Barta's rule for the spin-1/2 XXZ model on an octahedron

The bonds ⟨ij⟩ are 1–2, 1–3, 1–4, 1–5, 2–3, 2–4, 2–6, 3–5, 3–6, 4–5, 4–6, 5–6. H = Σ J [SᵢˣSⱼˣ + SᵢʸSⱼʸ + Δ SᵢᶻSⱼᶻ], in the sector whose total Sᶻ is N below its maximum. Does Barta's rule, that E₀ ≥ min Hψ/ψ for positive ψ, apply to the lowest level E₀ of the sector named? Enclose that level.
  (a) N = 2; J = 4; Δ = 1/2; even under the site swap (1 2)(3 4)(5 6), even under the site swap (1 5)(2 6)(3 4) and even under the site swap (1 6)(2 5)(3 4)
  (b) N = 2; J = 4; Δ = 0; even under the site swap (1 2)(3 4)(5 6), even under the site swap (1 5)(2 6)(3 4) and even under the site swap (1 6)(2 5)(3 4)

Bounds are rounded outwards (lower ones down, upper ones up). Percentages come from the rounded numbers as printed.

(a) The amplitudes (with their weights) are ψ₁ on ↓↓↑↑↑↑ (2), ψ₂ on ↓↑↓↑↑↑ (8), ψ₃ on ↓↑↑↑↓↑ (2), ψ₄ on ↓↑↑↑↑↓ (2), ψ₅ on ↑↑↓↓↑↑ (1). The weight w counts the configurations that share an amplitude, up to a sign. H is symmetric for the squared norm Σ wψ², and ⟨H⟩ = Σ wψ(Hψ)/Σ wψ². Now
  (Hψ)₁ = 8ψ₂ + 4ψ₄
  (Hψ)₂ = 2ψ₁ + 4ψ₂ + 2ψ₃ + 2ψ₄ + 2ψ₅
  (Hψ)₃ = 8ψ₂ + 4ψ₄
  (Hψ)₄ = 4ψ₁ + 8ψ₂ + 4ψ₃ − 2ψ₄
  (Hψ)₅ = 16ψ₂ − 2ψ₅
The rule needs every off-diagonal element of H to be negative or zero. Around ψ₂ → ψ₁ → ψ₄ → ψ₂ the elements are 2, 4, 8. An odd number are positive, and changing the signs of amplitudes keeps the elements' product. So they cannot all be made negative, and the rule does not apply.

For an upper bound, ψ = (4, −2, 4, −3, 6) has Hψ = (−28, 14, −28, 22, −44) and ⟨H⟩ = (−224 − 224 − 224 − 132 − 264)/(32 + 32 + 32 + 18 + 36) = −7.12. Yet (1, 1, 1, 1, 1) goes to (12, 12, 12, 14, 14), from which the rule would give the false E₀ ≥ 12.

Making every off-diagonal element negative can only lower E₀, as replacing ψ by |ψ| shows, and then the rule holds. That matrix maps (8, 5, 8, 12, 9) to (−88, −54, −88, −128, −98), so E₀ ≥ −11. Completing squares keeps the signs:
  ⟨ψ|H + 36/5|ψ⟩ = (2/65)(40ψ₂ + 13ψ₅)² + (8/45)(9ψ₁ + 10ψ₂ + 5ψ₄)² + (8/45)(10ψ₂ + 9ψ₃ + 5ψ₄)² + (4/765)(−20ψ₂ + 17ψ₄)² + (3008/1105)ψ₂² ≥ 0,
so E₀ ≥ −36/5.

Hence −7.2 ≤ E₀ ≤ −7.12, a gap of 1.6% of the trial energy's depth below the best unsymmetrized configuration (at −2). Numerically (uncertified) E₀ ≈ −7.1231, so the lower bound has 96% of the slack.

(b) Now
  (Hψ)₁ = 8ψ₂ + 4ψ₄
  (Hψ)₂ = 2ψ₁ + 4ψ₂ + 2ψ₃ + 2ψ₄ + 2ψ₅
  (Hψ)₃ = 8ψ₂ + 4ψ₄
  (Hψ)₄ = 4ψ₁ + 8ψ₂ + 4ψ₃
  (Hψ)₅ = 16ψ₂
Around ψ₂ → ψ₁ → ψ₄ → ψ₂ the elements are 2, 4, 8, so again the rule does not apply.

For an upper bound, ψ = (8, −4, 8, −5, 10) has Hψ = (−52, 26, −52, 32, −64) and ⟨H⟩ = (−832 − 832 − 832 − 320 − 640)/(128 + 128 + 128 + 50 + 100) = −576/89 ≤ −6.4719. Yet (1, 1, 1, 1, 1) goes to (12, 12, 12, 16, 16), from which the rule would give the false E₀ ≥ 12.

With its off-diagonal elements made negative, H maps (8, 5, 8, 10, 8) to (−80, −48, −80, −104, −80), so E₀ ≥ −52/5 = −10.4. Better,
  ⟨ψ|H + 13/2|ψ⟩ = (1/26)(32ψ₂ + 13ψ₅)² + (1/13)(13ψ₁ + 16ψ₂ + 8ψ₄)² + (1/13)(16ψ₂ + 13ψ₃ + 8ψ₄)² + (4/221)(17ψ₂ − 12ψ₄)² + (121/221)ψ₄² ≥ 0,
so E₀ ≥ −13/2.

Hence −6.5 ≤ E₀ ≤ −6.4719, a gap of 0.43% of the trial energy's depth below the best unsymmetrized configuration (at 0). Numerically E₀ ≈ −6.4721, so the lower bound has over 99% of the slack.